Is there a complete gap above band 6 of a hexagonal lattice with plane group p6?

An atom in the infinite continuum has H = −∇² + V with

V = −2 [cos x + cos y + cos(x − y)] − 2 [cos 2x + cos 2y + cos(2x − 2y)] + [cos(3x − 2y) + cos(2x + y) + cos(x − 3y)].

The coordinates are the phases bᵢ·r of the cell's reciprocal basis, so ∇² = ∂x² + ∂x∂y + ∂y², with energies in units of ħ²b₁²/2m. Reciprocal vectors G = (h, j) have integer entries, and |G|² = h² + hj + j². Bound Δ = min E₇(k) − max E₆(k), over the whole Brillouin zone of the primitive cell.

Bounds are rounded outwards (lower ones down, upper ones up), and squared distances are rounded up. Percentages and bounds on Δ come from the printed numbers, unless marked “before rounding” or “by slope”.

Term by term V ≥ −(2×3 + 2×3 + 1×3) = −15, and subdividing the cell proves V ≥ v = −9.01. Treated as separate oscillators (uncertified), the wells give Δ ≈ 0.22.

well at (in units of π) | per primitive cell | V | curvatures κ | quanta √(2κ) | lowest level
(0, 0) | 1 | −9.00 | 4.50, 4.50 | 3.00, 3.00 | −6.00
(0, 1) | 3 | −5.00 | 7.50, 21.5 | 3.87, 6.56 | 0.22

Symmetry and time reversal leave 1/6 of the zone, a triangle with corners Γ = (0, 0), K′ = (2/3, −1/3) and K = (1/3, 1/3), where |k|² ≤ 1/3. Plane waves up to a cutoff give upper bounds. On the rest H(k) ≥ d(G) = (|G| − |k|max)² − 9.01. If every d exceeds 0.9, subtracting Σ V|G⟩⟨G|V/(d − 0.9) over them (Schur) gives a lower matrix, whose levels below 0.9 are lower bounds at every k. Where a coarse search puts the edges, the two matrices give:

G² up to | waves | least d | E₆ at M = (1/2, 0) | E₇ at M = (1/2, 0)
3 | 13 | (√4 − 0.577)² − 9.01 ≈ −7.0 | ≤ 1.117, no lower bound | ≤ 2.450, no lower bound
4 | 19 | (√7 − 0.577)² − 9.01 ≈ −4.7 | ≤ 0.369, no lower bound | ≤ 1.865, no lower bound
13 | 55 | (√16 − 0.577)² − 9.01 ≈ 2.7 | [−0.567, −0.365] | [−0.063, 0.664]
27 | 97 | (√28 − 0.577)² − 9.01 ≈ 13.2 | [−0.4040, −0.3988] | [0.5277, 0.5338]
49 | 187 | (√52 − 0.577)² − 9.01 ≈ 35.0 | [−0.401408, −0.401390] | [0.530422, 0.530427]

With 187 waves, the symmetry points and corners show that Δ ≤ 0.531 + 0.402 = 0.933:

k | levels for V = 0 | lower bands, roughly | E₆ | E₇
Γ | 0, 1 (×6) | −5.74, −2.45, −2.45, −0.54, −0.44 | [−0.440, −0.439] | [0.750, 0.751]
M = (1/2, 0) | 1/4 (×2), 3/4 (×2), 7/4 (×4) | −5.74, −2.45, −2.45, −0.48, −0.44 | [−0.402, −0.401] | [0.530, 0.531]
K′ | 1/3 (×3), 4/3 (×3), 7/3 (×6) | −5.74, −2.45, −2.45, −0.44, −0.44 | [−0.429, −0.428] | [0.550, 0.551]

In between, use that H(k) − |k|² is affine in k. Cut the domain into six cells and freeze the six lowest states of each centre. Their top Ritz value is at least E₆ and convex in k, so the corners prove E₆ ≤ −0.363:

corners | top Ritz value there
Γ, (1/3, −1/6), (1/6, 1/6) | −0.408, −0.387, −0.387
(1/6, 1/6), (1/3, −1/6), (1/3, 1/12) | −0.399, −0.383, −0.396
(1/6, 1/6), (1/3, 1/12), K | −0.393, −0.396, −0.384
(1/3, −1/6), (1/2, 0), (1/3, 1/12) | −0.384, −0.379, −0.395
(1/3, −1/6), K′, (1/2, 0) | −0.377, −0.391, −0.363
(1/3, 1/12), (1/2, 0), K | −0.394, −0.378, −0.391

For E₇, cut the domain afresh, and in each cell add to the lower matrix a large multiple of the projector on the centre's six lowest states. That has rank six, so the least eigenvalue μ is still at most E₇. For any point c, μ − |k − c|² is concave in k, so its least value at the corners bounds the whole cell. With rounded entries this gives E₇ ≥ 0.476:

corners | μ there | c | squared distance to c | least difference
Γ, (1/3, −1/6), (1/6, 1/6) | 0.716, 0.565, 0.568 | (0.25, −0.01) | 0.061, 0.019, 0.024 | 0.544
(1/6, 1/6), (1/3, −1/6), (1/3, 1/12) | 0.604, 0.595, 0.539 | (0.33, 0.07) | 0.021, 0.056, 0.001 | 0.538
(1/6, 1/6), (1/3, 1/12), K | 0.569, 0.554, 0.492 | (0.33, 0.33) | 0.081, 0.061, 0.001 | 0.488
(1/3, −1/6), (1/2, 0), (1/3, 1/12) | 0.591, 0.489, 0.554 | (1/2, 0) | 0.084, 0, 0.021 | 0.489
(1/3, −1/6), K′, (1/2, 0) | 0.549, 0.502, 0.495 | (0.58, −0.15) | 0.066, 0.026, 0.017 | 0.476
(1/3, 1/12), (1/2, 0), K | 0.536, 0.514, 0.504 | (0.41, 0.19) | 0.026, 0.028, 0.016 | 0.486

Conversely, E₆ ≥ −0.401408 at M = (1/2, 0) and E₇ ≤ 0.530427 there too, so Δ ≤ 0.931835. The slack is the distance to that, as a share of its size. Now bisect the worst cell repeatedly, each half keeping its parent's bound if that is better. Here the corner values and distances aren't rounded. For comparison, the last column uses only that √(E + 9.01) has slope at most 1 in k, with at least as many cells.

cells | max E₆ ≤ | min E₇ ≥ | Δ ≥ | slack | time | Δ ≥, by slope
1 + 1 | −0.260 | 0.256 | 0.516 | 45% | 19 ms | −3.026
6 + 6 | −0.363 | 0.477 | 0.840 | 9.9% | 0.2 s | −1.143
24 + 24 | −0.391 | 0.525 | 0.916 | 1.7% | 0.6 s | −0.107
100 + 100 | −0.40130 | 0.53042 | 0.93172 | 0.012% | 3.6 s | 0.422

So 0.93172 ≤ Δ ≤ 0.931835, and the gap is complete. Before rounding, the cutoff's uncertainty in the two levels behind the upper bound makes up 19% of this interval. Discarding the cells whose bounds rule them out puts the maximum within 0.073 of M = (1/2, 0) and the minimum within 0.0091 of M = (1/2, 0), up to symmetry. The oscillator estimate is about 0.24 times the gap.

The same proof at other depths gives:

V scaled by | max E₆ | min E₇ | Δ
0.25 | [1.425, 1.426] | [1.694, 1.695] | [0.268, 0.270]
0.5 | [0.716, 0.717] | [1.612, 1.614] | [0.895, 0.898]
0.75 | [0.175, 0.180] | [1.206, 1.208] | [1.026, 1.033]
1 | [−0.401408, −0.40130] | [0.53042, 0.530427] | [0.93172, 0.931835]